Ground-state bootstrap of a double well coupled to two harmonic modes

On the whole of ℝ³, with ħ = 1, H = 0.5p_x² + 0.125p_y² + 0.5p_z² + V and
  V = (x² − 1)² − 0.1x + 0.5(y − x²/4)² + 3(z − x)².
Bound the ground energy E₀ on both sides.

Bounds, including derived ones, are rounded outwards (lower ones down, upper ones up). Widths and growth factors come from the printed numbers, and keep two significant digits.

Expanded, V = 1.03125x⁴ − 0.25x²y + x² − 6xz + 0.5y² + 3z² − 0.1x + 1. The partial derivatives of V are
  V_x = 4.125x³ − 0.5xy + 2x − 6z − 0.1
  V_y = −0.25x² + y
  V_z = −6x + 6z
Stationarity, ⟨[H, O]⟩ = 0, gives
  O = xp_x: ⟨p_x²⟩ = 4.125⟨x⁴⟩ − 0.5⟨x²y⟩ + 2⟨x²⟩ − 6⟨xz⟩ − 0.1⟨x⟩
  O = yp_y: ⟨p_y²⟩ = −⟨x²y⟩ + 4⟨y²⟩
  O = zp_z: ⟨p_z²⟩ = −6⟨xz⟩ + 6⟨z²⟩
  O = p_x: 4.125⟨x³⟩ − 0.5⟨xy⟩ + 2⟨x⟩ − 6⟨z⟩ − 0.1 = 0
  O = p_y: −0.25⟨x²⟩ + ⟨y⟩ = 0
So E₀ = ⟨ε⟩, with ε = 3.09375x⁴ − 0.625x²y + 2x² − 12xz + y² + 6z² − 0.15x + 1.

Every state has ⟨O†O⟩ ≥ 0, and the ground state also has ⟨O†[H, O]⟩ ≥ 0, as O cannot lower its energy. For O = ∂_x + W, with a polynomial W, these are ⟨P⟩ ≥ 0 and ⟨N⟩ ≥ 0, where
  P = xV_x + W² − W_x, N = ½V_xx − 2WV_x + 0.5W_x² + 0.125W_y² + 0.5W_z², and likewise in the other variables, with their own ⟨p²⟩ from above as the first term of P.

From below:
  O = ∂_x − 0.1 + 1.9x − 1.6z + 0.1x²: P₁ = 4.135x⁴ + 0.38x³ − 0.5x²y − 0.32x²z + 5.59x² − 12.08xz + 2.56z² − 0.68x + 0.32z − 1.89
  O = ∂_y + 2y − 0.5x²: P₂ = 0.25x⁴ − 3x²y + 8y² − 2
  O = ∂_z − 0.1 − 1.6x + 1.8z + 0.1x²: P₃ = 0.01x⁴ − 0.32x³ + 0.36x²z + 2.54x² − 11.76xz + 9.24z² + 0.32x − 0.36z − 1.79
  ε − 0.5P₁ − 0.125P₂ − 0.5P₃ = 0.99x⁴ − 0.03x³ − 0.02x²z − 2.065x² − 0.08xz + 0.1z² + 0.03x + 0.02z + 3.09
This equals 1.96 + vᵀGv, where the positive pivots of G's Gaussian elimination show that it is a sum of squares:
  v = (z, x², x, 1), G = [0.1, −0.01, −0.04, 0.01; −0.01, 0.99, −0.015, −1.043; −0.04, −0.015, 0.021, 0.015; 0.01, −1.043, 0.015, 1.13], pivots ≈ 0.10, 0.99, 0.0046, 0.031
Hence E₀ ≥ 1.96.

Give weight 1 to x and weight 2 to y, z and each momentum. Both conditions, for all O up to a total weight, and stationarity, for products of two such O, form a semidefinite program in the moments. Its least and greatest ⟨H⟩ bound E₀, and its duals are checked exactly. The width between the bounds is relative to the zero-point energy, E₀ − min V ≈ 2.84.

constraints | free moments | lower | upper | width | seconds
⟨V⟩ with position moments only | 13 | −0.1007 | none | — | 0.01
weight 2, without ⟨O†[H, O]⟩ ≥ 0 | 9 | 2.04 | none | — | 0.02
weight 2 (8 operators) | 10 | 2.04 | 2.97 | 0.33 | 0.03
weight 3 (14 operators) | 28 | 2.681 | 2.94 | 0.091 | 0.09
weight 4 (35 operators) | 60 | 2.738720 | 2.73961 | 3.1×10⁻⁴ | 0.9
weight 5 (56 operators) | 136 | 2.7388070 | 2.7388187 | 4.1×10⁻⁶ | 6
weight 6 (112 operators) | 221 | 2.73880980 | 2.73880982 | 7.0×10⁻⁹ | 84

Trial states give E₀ ≤ 3.14 (Hartree product) and E₀ ≤ 2.73881007 (24 oscillator states a variable). The bootstrap's upper bound passes the first at weight 2.

With constraints left out at weight 4, each bound's distance from the opposite end of the best interval, [2.73880980, 2.73880982], grows by the factor in brackets:

restriction | lower | upper
no product of two momenta | 2.7340 (×54) | 2.821 (×100)
no O above weight 2 mixes variables | 2.723 (×180) | 2.88 (×180)
⟨O†[H, O]⟩ ≥ 0 only to weight 3, stationarity kept | 2.690 (×540) | 2.94 (×250)
no O of weight 4 acts on y | 2.7375 (×15) | 2.762 (×29)
no O of weight 4 acts on z | 2.7305 (×93) | 2.813 (×93)

The same constraints bound other means. The further columns are uncertified.

mean of | certified at weight 4 | a loose optimum at weight 2, without ⟨O†[H, O]⟩ ≥ 0 | Hartree product state
x | [0.2082, 0.2114] | 0.012 | 0.75
y | [0.14228, 0.14247] | 0.26 | 0.18
z | [0.2082, 0.2114] | 0.012 | 0.75
x² | [0.56913, 0.56988] | 1.03 | 0.72
y² | [0.27281, 0.27287] | 0.32 | 0.28
z² | [0.61531, 0.61619] | 1.05 | 0.77
xy | [0.03913, 0.03964] | 0.0068 | 0.14
yz | [0.03875, 0.03926] | 0.0068 | 0.14
xz | [0.45061, 0.45143] | 0.90 | 0.56

The covariance of x and y is in [0.0090, 0.0101], so they are correlated. The variance of y is at least 0.252, so the dipole sum rule makes its polarizability at least 16 × 0.252² ≥ 1.016. The harmonic approximation min V + ½Σω, with min V ≈ −0.101 and ω ≈ 0.49, 1.71, 4.20, gives 3.099, which is provably too high.